The Neumann gap of an octomino

· A · ·
· B · ·
C D E F
G · H ·

With ∂ψ/∂n = 0 on the boundary of these 8 unit squares, the continuum −∇² has λ₁ = 0. Bound λ₂. How good are the upper bounds from its area and moments?

Bounds are rounded outwards (lower ones down, upper ones up). Widths and ratios come from the printed bounds.

Let m be the mean of ψ on a square. Over adjacent pairs, Σ(m − m′)² ≤ ∫|∇ψ|², and the variance within the squares is at most ∫|∇ψ|²/π². Adding the variances between and within them gives 1/λ₂ ≤ 1/a + 1/π², where a is the gap of the squares' graph Laplacian.

The graph is a tree. Join every pair of squares by its path. By Cauchy–Schwarz, 8/a is at most the largest total length of the paths through one link.

link | smaller side | sizes | each side's summed distances to it | total length
DE | EFH | 3, 5 | 2, 6 | 3×5 + 5×2 + 3×6 = 43
BD | AB | 2, 6 | 1, 8 | 2×6 + 6×1 + 2×8 = 34
CD | CG | 2, 6 | 1, 8 | 2×6 + 6×1 + 2×8 = 34
AB | A | 1, 7 | 0, 14 | 7 + 14 = 21
CG | G | 1, 7 | 0, 14 | 7 + 14 = 21
EF | F | 1, 7 | 0, 12 | 7 + 12 = 19
EH | H | 1, 7 | 0, 12 | 7 + 12 = 19

So a ≥ 8/43 and λ₂ ≥ 0.182. The Laplacian has the diagonal (1, 2, 2, 3, 3, 1, 1, 1). With 0.306 taken off it, the pivots are 0.694, 0.253, 1.69, −1.85, 3.24, 0.385, 0.235, 0.0020. Only D's is negative, so a > 0.306 and λ₂ ≥ 0.296. From above, try a bilinear ψ with these corner values:

  · −16 −16   ·   ·
  · −12 −13   ·   ·
−13  −8   0  19  24
−15 −11  10  19  24
−16 −16  19  17   ·

Summed from A to H, ∫|∇ψ|² = (76 + 588 + 160 + 1504 + 1426 + 150 + 94 + 268)/6 = 711, ∫ψ² = (7348 + 2724 + 5050 + 892 + 5872 + 16716 + 7612 + 9610)/36 = 4652/3 and ∫ψ = −5/4. Without its mean, ψ gives λ₂ ≤ 0.459. On triangles of diameter h, Crouzeix–Raviart elements with Liu's correction, and conforming linear ones, give these lower and upper bounds:

h | edges | lower | upper | width/upper | time
1 | 57 | 0.337 | 0.474 | 29% | 5 ms
1/2 | 210 | 0.373 | 0.428 | 13% | 10 ms
1/4 | 804 | 0.389 | 0.411 | 5.4% | 20 ms
1/8 | 3144 | 0.3957 | 0.4041 | 2.1% | 90 ms (also bounding λ₃ to λ₆)

From the picture's lower left corner, the centroid is (7/4, 13/8), the variances of x and y are 49/48 and 181/192, and their covariance is −1/32. So 3x − y, less its mean, gives λ₂ ≤ 0.970, which is 2.4 times the table's 0.4041. The disc of equal area (Szegő–Weinberger) gives 1.8412²π/8 ≤ 1.34, or 3.3 times.